Four estimates tested against bounds for the five-state quantum Potts model on two triangles that share a side

The bonds ⟨ij⟩ are 1–2, 1–3, 2–3, 2–4, 3–4. Each site has one of five colours. A bond with equal colours has energy J, and each change of one site's colour has amplitude −h. On which side of the lowest eigenvalue E₀ do the usual estimates from three moments of a state φ fall?
  (a) J = 2; h = 3; φ is built from a configuration of lowest energy
  (b) J = −1; h = 2; φ is built from a configuration of lowest energy

Bounds are rounded outwards (lower ones down, upper ones up), while estimates and Ritz values are rounded to the nearest. Percentages come from the rounded numbers as printed.

(a) No off-diagonal element is positive, so by Perron–Frobenius some ground state is nonnegative and has every symmetry. Up to the site permutations (1 4) and (2 3), and renaming the colours, the amplitudes (with their weights) are ψ₁ on AAAA (5), ψ₂ on AAAB (40), ψ₃ on AABA (40), ψ₄ on AABB (40), ψ₅ on AABC (240), ψ₆ on ABBA (20), ψ₇ on ABBC (60), ψ₈ on ABCA (60), ψ₉ on ABCD (120). The weight w counts the configurations that share an amplitude. H is symmetric for the squared norm Σ wψ², and ⟨H⟩ = Σ wψ(Hψ)/Σ wψ². On the amplitudes, H acts as
  (Hψ)₁ = 10ψ₁ − 24ψ₂ − 24ψ₃
  (Hψ)₂ = −3ψ₁ − 3ψ₂ − 6ψ₄ − 18ψ₅ − 3ψ₆ − 9ψ₇
  (Hψ)₃ = −3ψ₁ − 5ψ₃ − 6ψ₄ − 18ψ₅ − 3ψ₆ − 9ψ₈
  (Hψ)₄ = −6ψ₂ − 6ψ₃ + 4ψ₄ − 36ψ₅
  (Hψ)₅ = −3ψ₂ − 3ψ₃ − 6ψ₄ − 16ψ₅ − 3ψ₇ − 3ψ₈ − 12ψ₉
  (Hψ)₆ = −6ψ₂ − 6ψ₃ + 2ψ₆ − 18ψ₇ − 18ψ₈
  (Hψ)₇ = −6ψ₂ − 12ψ₅ − 6ψ₆ − 10ψ₇ − 12ψ₉
  (Hψ)₈ = −6ψ₃ − 12ψ₅ − 6ψ₆ − 12ψ₈ − 12ψ₉
  (Hψ)₉ = −24ψ₅ − 6ψ₇ − 6ψ₈ − 12ψ₉

φ = (0, 0, 0, 0, 0, 0, 0, 1, 0) has Hφ = (0, 0, −9, 0, −3, −18, 0, −12, −6) and H²φ = (216, 108, 261, 162, 183, 234, 216, 414, 216). Its means of H, H² and H³ are −720/60, 24840/60, −763560/60, so its energy is η = −12, with variance σ² = 270 and third central moment κ = −1278. In the span of φ and Hφ, the Ritz values are η + y ± √(y² + σ²) with y = κ/(2σ²), here −431/30 ± √(5041/900 + 270) ≈ −30.968, 2.235, and φ's squared overlap with the lower state is p = [1 + y/√(y² + σ²)]/2 ≈ 0.429.

For any positive ψ, the lowest level is a weighted average of the entry-by-entry ratios Hψ/ψ, as the overlap of ψ with that nonnegative ground state shows. So the least ratio is a lower bound (Barta), while ⟨H⟩ is an upper bound. ψ = (37, 42, 44, 44, 47, 47, 47, 50, 50) gives Hψ = (−1694, −1911, −2032, −2032, −2165, −2168, −2168, −2310, −2310), with ratios of about −45.78, −45.5, −46.18, −46.18, −46.06, −46.13, −46.13, −46.2, −46.2. The least gives E₀ ≥ −231/5 = −46.2, and ⟨H⟩ = (−313390 − 3210480 − 3576320 − 3576320 − 24421200 − 2037920 − 6113760 − 6930000 − 13860000)/(6845 + 70560 + 77440 + 77440 + 530160 + 44180 + 132540 + 150000 + 300000) ≤ −46.0991.

Hence −46.2 ≤ E₀ ≤ −46.0991, a gap of 0.22% of the trial energy's depth below the best unsymmetrized configuration (at 0). Numerically (uncertified) E₀ ≈ −46.0998, so the lower bound has over 99% of the slack.

Set against that enclosure, the estimates from φ (with the Ritz values and p unrounded) are
  Weinstein, η − σ: −28.432, above E₀
  Temple, η − σ²/(β − η) with the upper Ritz value for β: −30.968, above E₀
  Davidson, which multiplies the lower Ritz value's gain on η by 2 − p: −41.804, above E₀
  connected moments, η − σ⁴/κ: 45.042, above E₀
Temple's formula has returned the lower Ritz value, an upper bound: it needs a β that is at most the second level. Weinstein's interval η ± σ always holds some level, but here not the lowest.

(b) Now
  (Hψ)₁ = −5ψ₁ − 16ψ₂ − 16ψ₃
  (Hψ)₂ = −2ψ₁ − 9ψ₂ − 4ψ₄ − 12ψ₅ − 2ψ₆ − 6ψ₇
  (Hψ)₃ = −2ψ₁ − 8ψ₃ − 4ψ₄ − 12ψ₅ − 2ψ₆ − 6ψ₈
  (Hψ)₄ = −4ψ₂ − 4ψ₃ − 2ψ₄ − 24ψ₅
  (Hψ)₅ = −2ψ₂ − 2ψ₃ − 4ψ₄ − 13ψ₅ − 2ψ₇ − 2ψ₈ − 8ψ₉
  (Hψ)₆ = −4ψ₂ − 4ψ₃ − ψ₆ − 12ψ₇ − 12ψ₈
  (Hψ)₇ = −4ψ₂ − 8ψ₅ − 4ψ₆ − 9ψ₇ − 8ψ₉
  (Hψ)₈ = −4ψ₃ − 8ψ₅ − 4ψ₆ − 8ψ₈ − 8ψ₉
  (Hψ)₉ = −16ψ₅ − 4ψ₇ − 4ψ₈ − 8ψ₉

φ = (1, 0, 0, 0, 0, 0, 0, 0, 0) has Hφ = (−5, −2, −2, 0, 0, 0, 0, 0, 0) and H²φ = (89, 28, 26, 16, 8, 16, 8, 8, 0). Its means of H, H² and H³ are −25/5, 445/5, −6545/5, so η = −5, with σ² = 64 and κ = −224. The Ritz values are −27/4 ± √(49/16 + 64) ≈ −14.939, 1.439, and p ≈ 0.393.

ψ = (48, 43, 40, 40, 38, 38, 38, 36, 36) gives Hψ = (−1568, −1403, −1324, −1324, −1256, −1258, −1258, −1192, −1192), with ratios of about −32.67, −32.63, −33.1, −33.1, −33.05, −33.11, −33.11, −33.11, −33.11. The least gives E₀ ≥ −298/9 ≥ −33.1112, and ⟨H⟩ = (−376320 − 2413160 − 2118400 − 2118400 − 11454720 − 956080 − 2868240 − 2574720 − 5149440)/(11520 + 73960 + 64000 + 64000 + 346560 + 28880 + 86640 + 77760 + 155520) ≤ −33.0415.

Hence −33.1112 ≤ E₀ ≤ −33.0415, a gap of 0.25% of the trial energy's depth below the best unsymmetrized configuration (at −5). Numerically E₀ ≈ −33.0424, so the lower bound has 99% of the slack.

Set against that enclosure, the estimates from φ (with the Ritz values and p unrounded) are
  Weinstein: −13.000, above E₀
  Temple: −14.939, above E₀
  Davidson: −20.971, above E₀
  connected moments: 13.286, above E₀